Sturm sequences for nine bosons that pair into molecules

Atoms a and molecules b are bosons with a†a + 2b†b = 9, and H = Ub†²b² + δb†b + g(b†a² + h.c.). Enclose the two lowest levels E₀ and E₁ for
  (a) U = 2, δ = 4, g = 1
  (b) U = −1, δ = 1, g = 2
  (c) U = 3, δ = −1, g = 3
  (d) U = −2, δ = −1, g = 1

Bounds are rounded outwards (lower ones down, upper ones up), and square roots are rounded up. Percentages come from the rounded numbers as printed, and are rounded up.

(a) In the states with k molecules, for k = 0 to 4, H is tridiagonal, and the squared element from k to k + 1 is cₖ = g²(k + 1)(9 − 2k)(8 − 2k). The diagonal is d = (0, 4, 12, 24, 40), and c = (72, 84, 60, 24). With √c ≤ (8.5, 9.2, 7.8, 4.9), Gershgorin gives E₀ ≥ −13.7. Gaussian elimination writes H − E as a sum of squares, weighted by the pivots q₀ = d₀ − E and qₖ₊₁ = dₖ₊₁ − E − cₖ/qₖ. By Sylvester's law of inertia, as many are negative as there are levels below E. They are exact fractions, shown rounded:
E | pivots (rounded) | levels below E
−8.8 | 8.80, 4.62, 2.61, 9.82, 46.36 | 0
−8.7 | 8.70, 4.42, 1.71, −2.32, 59.04 | 1
4 | −4.00, 18.00, 3.33, 2.00, 24.00 | 1
4.1 | −4.10, 17.46, 3.09, 0.48, −14.31 | 2
So −8.8 < E₀ < −8.7 and 4 < E₁ < 4.1. E₁ − E₀ is 12.8 to within 0.8%.

(b) The diagonal is d = (0, 1, 0, −3, −8), and c = (288, 336, 240, 96). With √c ≤ (17, 18.4, 15.5, 9.8), Gershgorin gives E₀ ≥ −34.4.
E | pivots (rounded) | levels below E
−28.7 | 28.70, 19.67, 11.61, 5.04, 1.63 | 0
−28.6 | 28.60, 19.53, 11.40, 4.54, −0.55 | 1
−16 | 16.00, −1.00, 352.00, 12.32, 0.21 | 1
−15.9 | 15.90, −1.21, 292.85, 12.08, −0.05 | 2
So −28.7 < E₀ < −28.6 and −16 < E₁ < −15.9. E₁ − E₀ is 12.7 to within 0.8%.

(c) The diagonal is d = (0, −1, 4, 15, 32), and c = (648, 756, 540, 216). With √c ≤ (25.5, 27.5, 23.3, 14.7), Gershgorin gives E₀ ≥ −54.
E | pivots (rounded) | levels below E
−40 | 40.00, 22.80, 10.84, 5.19, 30.41 | 0
−39 | 39.00, 21.38, 7.65, −16.61, 84.00 | 1
−10 | 10.00, −55.80, 27.55, 5.40, 1.99 | 1
−9 | 9.00, −64.00, 24.81, 2.24, −55.57 | 2
So −40 < E₀ < −39 and −10 < E₁ < −9. E₁ − E₀ is 30 to within 3.4%.

(d) The diagonal is d = (0, −1, −6, −15, −28), and c = (72, 84, 60, 24). With √c ≤ (8.5, 9.2, 7.8, 4.9), Gershgorin gives E₀ ≥ −32.9.
E | pivots (rounded) | levels below E
−30 | 30.00, 26.60, 20.84, 12.12, 0.02 | 0
−29.9 | 29.90, 26.49, 20.73, 12.01, −0.10 | 1
−19.7 | 19.70, 15.05, 8.12, −2.69, 0.62 | 1
−19.6 | 19.60, 14.93, 7.97, −2.93, −0.20 | 2
So −30 < E₀ < −29.9 and −19.7 < E₁ < −19.6. E₁ − E₀ is 10.3 to within 1.0%.